A moment bootstrap for the spinless t–V model on a two-dimensional net with triangles, four-rings, 10-rings and four sites per cell at n = 1/2

Spinless fermions move on an infinite two-dimensional lattice with sites A, B, C and D in each cell. Each cell's bonds, with the far end's cell offset in brackets, are of five types:
  α: A–B
  β: A–C, B–C
  γ: C–D
  δ: C–D(1,0), D–C(1,0)
  ζ: A–B(1,1)
Coordination numbers are 3 for A, B and D, and 5 for C.

  H = Σ_bonds [−t T_ij + V q_i q_j],

with T_ij = c†_i c_j + h.c. and q_i = n_i − ½. Here t = 1 and V = 6. There are n = 1/2 fermions per site, or 2 per cell, and e is the ground-state energy per site. Which families of operators raise the lower bound on e most?

Bounds on e are rounded outwards (lower ones down, upper ones up), and a tiny safety margin can shift even round values. Gaps and percentages come from the rounded bounds.

For any operators O_a, the matrix ⟨O_a† O_b⟩ is positive semidefinite. The expectation values (moments) of a ground state averaged over the symmetries of H obey this. So the least energy of all symmetric moments that do, and that have the given density, is a lower bound, which a sum of squares certifies. Sites are named by position, so B10 is site B of cell (1,0). The equations of motion
  [c(A00), H] = −[c(B00) + c(C00) + c(B11)] + 6 [q(B00) + q(C00) + q(B11)] c(A00),
  [c(C10), H] = −[c(D00) + c(A10) + c(B10) + c(D10) + c(D20)] + 6 [q(D00) + q(A10) + q(B10) + q(D10) + q(D20)] c(C10),
  [c(D10), H] = −[c(C00) + c(C10) + c(C20)] + 6 [q(C00) + q(C10) + q(C20)] c(D10)
suggest which O to try.

Positive density matrices on single bonds, kept throughout, give e ≥ −4.3751. At that optimum the amplitudes g = ⟨c†_i c_j⟩ around site C have Σg² = 5 × 0.500² ≈ 1.250, above Pauli's limit ⟨n⟩(1 − ⟨n⟩) = 0.500 × 0.500 ≈ 0.250. Operators are taken from windows: those of radius 0 to 2, counted in bonds, around the sites A00 B00 C00 D00 C10 D10 hold 6, 14 and 28 sites. Taking as O every c_i and c†_i in the largest window gives −3.4229. With windows of radius 0, 1 and 2 this bound is −3.6800, −3.4546 and −3.4229.

Upper bounds come from trial states. Uncorrelated sites, filled at random, have energy 0. A Hartree–Fock state in a doubled cell (densities that differ by up to 0.97 on equivalent sites) gives e ≤ −2.1167. Separate strips holding 13/14 of the bonds, in matrix-product states of bond dimension 20, give e ≤ −2.0215. A gap is the distance from a lower bound to −2.1167, relative to the energy 2.1167 gained over the uncorrelated sites.

Each round now tries every remaining family and keeps the best. One-site operators fill the window of radius 2, and the others that of radius 1, which has 18 bonds. Here a pair i, j is a bond; a triple i, j, k is any three connected sites; l is two bonds from i. Adjoints are included. The 6-site ρ is the density matrix of the sites A00 B00 C00 D00 C10 B11. A ground state also has ⟨[H, O]⟩ = 0, which is tried for number-conserving O of low degree whose equation needs no new moments. Trials above a size limit were skipped. Each entry is the rise of the rounded lower bound, in percent of the distance 1.3062 from −3.4229 to the upper bound, and 0 stands for anything under 0.05.
family | new moments at first | round 1 | round 2 | round 3
{n_i, c†_i c_j} | 260 | 83.3 | 0.6 | 0.2
c_i c_j | 43 | 13.5 | 0 | 0
q_i c_j | 355 | 88.5 | kept | kept
c†_i c_j c_k | 1427 | 0 | not tried | not tried
c_i c_j c_k | 253 | 57.3 | 3.6 | 0
c†_i c_l | 168 | 0 | 0 | 0
c_i c_l | 101 | 0 | 0 | 0
q_i c_l | 606 | 1.0 | 1.5 | 0.9
6-site ρ | 415 | 75.3 | 5.0 | kept
⟨[H, O]⟩ = 0 | 0 | no equations | 0.2 | 0
Most of what {n_i, c†_i c_j} offered in round 1 is also supplied by q_i c_j. Most of what 6-site ρ offered in round 1 is also supplied by q_i c_j.

In the ladder each row adds to those above it. The last columns are some uncertified means at one optimum. Sums and limits use their unrounded values.
added | moments | largest matrix | seconds for this solve alone | lower bound | gap | q_i q_j on α | T_ij on β | q_i q_j on β | T_ij on γ | T_ij on δ | Σg² | Pauli's limit
bonds only | 13 | 2 | <0.1 | −4.3751 | 107% | −0.250 | 1.000 | −0.250 | 1.000 | 1.000 | 1.250 | 0.250
c_i | 83 | 28 | <0.1 | −3.4229 | 62% | −0.250 | 0.348 | −0.250 | 0.328 | 0.501 | 0.213 | 0.250
q_i c_j | 438 | 64 | 0.3 | −2.2672 | 7.1% | −0.094 | 0.125 | −0.111 | 0.192 | 0.214 | 0.040 | 0.250
6-site ρ | 794 | 64 | 0.8 | −2.2018 | 4.0% | −0.047 | 0.131 | −0.099 | 0.182 | 0.214 | 0.040 | 0.249
q_i c_l | 1597 | 116 | 3 | −2.1902 | 3.5% | −0.039 | 0.127 | −0.103 | 0.152 | 0.202 | 0.034 | 0.250

From the bound −2.1902 after round 3, leaving out q_i c_j costs 0.1005; 6-site ρ costs 0.0578; c_i costs 0.0510; q_i c_l costs 0.0116.

The gap 0.0735 of the best bound splits among the terms of H by the difference of their uncertified means:
term | coefficient per site | mean in the bound | in the best trial state | part of the gap
T_ij on α bonds | −0.25 | 0.21106 | 0.14156 | 0.0174
q_i q_j on α bonds | 1.5 | −0.03896 | −0.00046 | 0.0578
T_ij on β bonds | −0.5 | 0.12731 | 0.11675 | 0.0053
q_i q_j on β bonds | 3 | −0.10289 | −0.11542 | −0.0376
T_ij on γ bonds | −0.25 | 0.15221 | 0.12701 | 0.0063
q_i q_j on γ bonds | 1.5 | −0.22777 | −0.23686 | −0.0136
T_ij on δ bonds | −0.5 | 0.20206 | 0.12861 | 0.0367
q_i q_j on δ bonds | 3 | −0.23142 | −0.23697 | −0.0167
T_ij on ζ bonds | −0.25 | 0.73955 | 0.64325 | 0.0241
q_i q_j on ζ bonds | 1.5 | −0.23113 | −0.23529 | −0.0062

Result: −2.1902 ≤ e ≤ −2.1167, a gap of 3.5%.